Rotating before bounding: the XY model on a triangle

Each site has a spin ½ with Pauli matrices X, Y, Z, and a string is a product of these. Enclose the lowest eigenvalue E₀ of
  (a) H = −3X₁X₂ − 3X₁X₃ − X₂X₃ − Y₁Y₂ − Y₁Y₃ − Y₂Y₃
  (b) H = −3X₁X₂ − 3X₁X₃ − 3X₂X₃ − 4Y₁Y₂ − 4Y₁Y₃ − 4Y₂Y₃

Bounds, including intermediate ones, are rounded outwards (lower ones down, upper ones up). Percentages come from the rounded numbers as printed.

(a) A sum Σ aP of mutually anticommuting strings squares to Σ a², so it is at least −√(Σ a²). Splitting the terms into such groups,
  −3X₁X₂ − Y₁Y₃ ≥ −√(9 + 1) = −√10
  −Y₁Y₂ − X₂X₃ ≥ −√(1 + 1) = −√2
  −3X₁X₃ − Y₂Y₃ ≥ −√(9 + 1) = −√10
and E₀ ≥ −√2 − 2√10 ≥ −7.7388.

A unitary U = exp(iθG/2) keeps the spectrum but changes this bound, so G and θ can be chosen to improve it. A string P that anticommutes with G becomes U†PU = cP + i·sPG, where c = cos θ and s = sin θ. G = Z₁Y₂X₃ with c = 0.96, s = −0.28 sends
  −3X₁X₃ → −2.88X₁X₃ + 0.84Y₁Y₂, −X₂X₃ → −0.96X₂X₃ − 0.28Z₁Z₂, −Y₁Y₂ → −0.96Y₁Y₂ − 0.28X₁X₃, −Y₂Y₃ → −0.96Y₂Y₃ + 0.28Z₁Z₃
and gives H′ = −3X₁X₂ − 3.16X₁X₃ − 0.12Y₁Y₂ − 0.96X₂X₃ − 0.28Z₁Z₂ − Y₁Y₃ − 0.96Y₂Y₃ + 0.28Z₁Z₃.

Grouping again,
  −3X₁X₂ − Y₁Y₃ ≥ −3.163
  −0.28Z₁Z₂ − 3.16X₁X₃ − 0.96Y₂Y₃ ≥ −3.315
  −0.12Y₁Y₂ − 0.96X₂X₃ + 0.28Z₁Z₃ ≥ −1.008
so E₀ ≥ −7.486.

For an upper bound, use the original H and take the state (unnormalized, with Z = 1 on ↑):
  2|↑↑↓⟩ + 2|↑↓↑⟩ + 2|↓↑↑⟩ + |↓↓↓⟩ on sites 1, 2 and 3, with ⟨X₁X₂⟩ = ⟨X₁X₃⟩ = ⟨X₂X₃⟩ = 12/13, ⟨Y₁Y₂⟩ = ⟨Y₁Y₃⟩ = ⟨Y₂Y₃⟩ = 4/13
This gives ⟨H⟩ = −3·(12/13) − 3·(12/13) − 12/13 − 4/13 − 4/13 − 4/13 = −96/13 ≤ −7.3846.

Hence −7.486 ≤ E₀ ≤ −7.3846, a gap of 1.4% of the trial energy's depth below the spectrum's mean (at 0). Numerically (uncertified) E₀ ≈ −7.4031, so the lower bound has 82% of the slack.

(b) Grouping the terms,
  −3X₁X₂ − 4Y₁Y₃ ≥ −√(9 + 16) = −5
  −4Y₁Y₂ − 3X₂X₃ ≥ −√(16 + 9) = −5
  −3X₁X₃ − 4Y₂Y₃ ≥ −√(9 + 16) = −5
and E₀ ≥ −15.

G = Y₁Z₂X₃ with c = 0.6, s = −0.8 sends
  −3X₁X₃ → −1.8X₁X₃ − 2.4Z₁Z₂, −3X₂X₃ → −1.8X₂X₃ + 2.4Y₁Y₂, −4Y₁Y₂ → −2.4Y₁Y₂ − 3.2X₂X₃, −4Y₁Y₃ → −2.4Y₁Y₃ + 3.2Z₂Z₃
and gives H′ = −3X₁X₂ − 1.8X₁X₃ − 2.4Z₁Z₂ − 5X₂X₃ − 2.4Y₁Y₃ + 3.2Z₂Z₃ − 4Y₂Y₃.
G = Z₁X₂Y₃ with c = 0.6, s = −0.8 sends
  −3X₁X₂ → −1.8X₁X₂ + 2.4Y₁Y₃, −2.4Z₁Z₂ → −1.44Z₁Z₂ − 1.92Y₂Y₃, −5X₂X₃ → −3X₂X₃ − 4Z₁Z₃, −2.4Y₁Y₃ → −1.44Y₁Y₃ − 1.92X₁X₂, −4Y₂Y₃ → −2.4Y₂Y₃ + 3.2Z₁Z₂
and gives H″ = −3.72X₁X₂ + 0.96Y₁Y₃ − 1.8X₁X₃ + 1.76Z₁Z₂ − 4.32Y₂Y₃ − 3X₂X₃ − 4Z₁Z₃ + 3.2Z₂Z₃.

Grouping again,
  −3.72X₁X₂ − 4Z₁Z₃ − 4.32Y₂Y₃ ≥ −6.965
  1.76Z₁Z₂ − 3X₂X₃ + 0.96Y₁Y₃ ≥ −3.609
  −1.8X₁X₃ + 3.2Z₂Z₃ ≥ −3.672
so E₀ ≥ −14.246.

For an upper bound, use the original H and take the state:
  |↑↑↑⟩ − 4|↑↓↓⟩ − 4|↓↑↓⟩ − 4|↓↓↑⟩ on sites 1, 2 and 3, with ⟨X₁X₂⟩ = ⟨X₁X₃⟩ = ⟨X₂X₃⟩ = 24/49, ⟨Y₁Y₂⟩ = ⟨Y₁Y₃⟩ = ⟨Y₂Y₃⟩ = 40/49
This gives ⟨H⟩ = −3·(24/49) − 3·(24/49) − 3·(24/49) − 4·(40/49) − 4·(40/49) − 4·(40/49) = −696/49 ≤ −14.2040.

Hence −14.246 ≤ E₀ ≤ −14.2040, a gap of 0.30% of the trial energy's depth below the spectrum's mean (at 0). Numerically E₀ ≈ −14.2111, so the lower bound has 83% of the slack.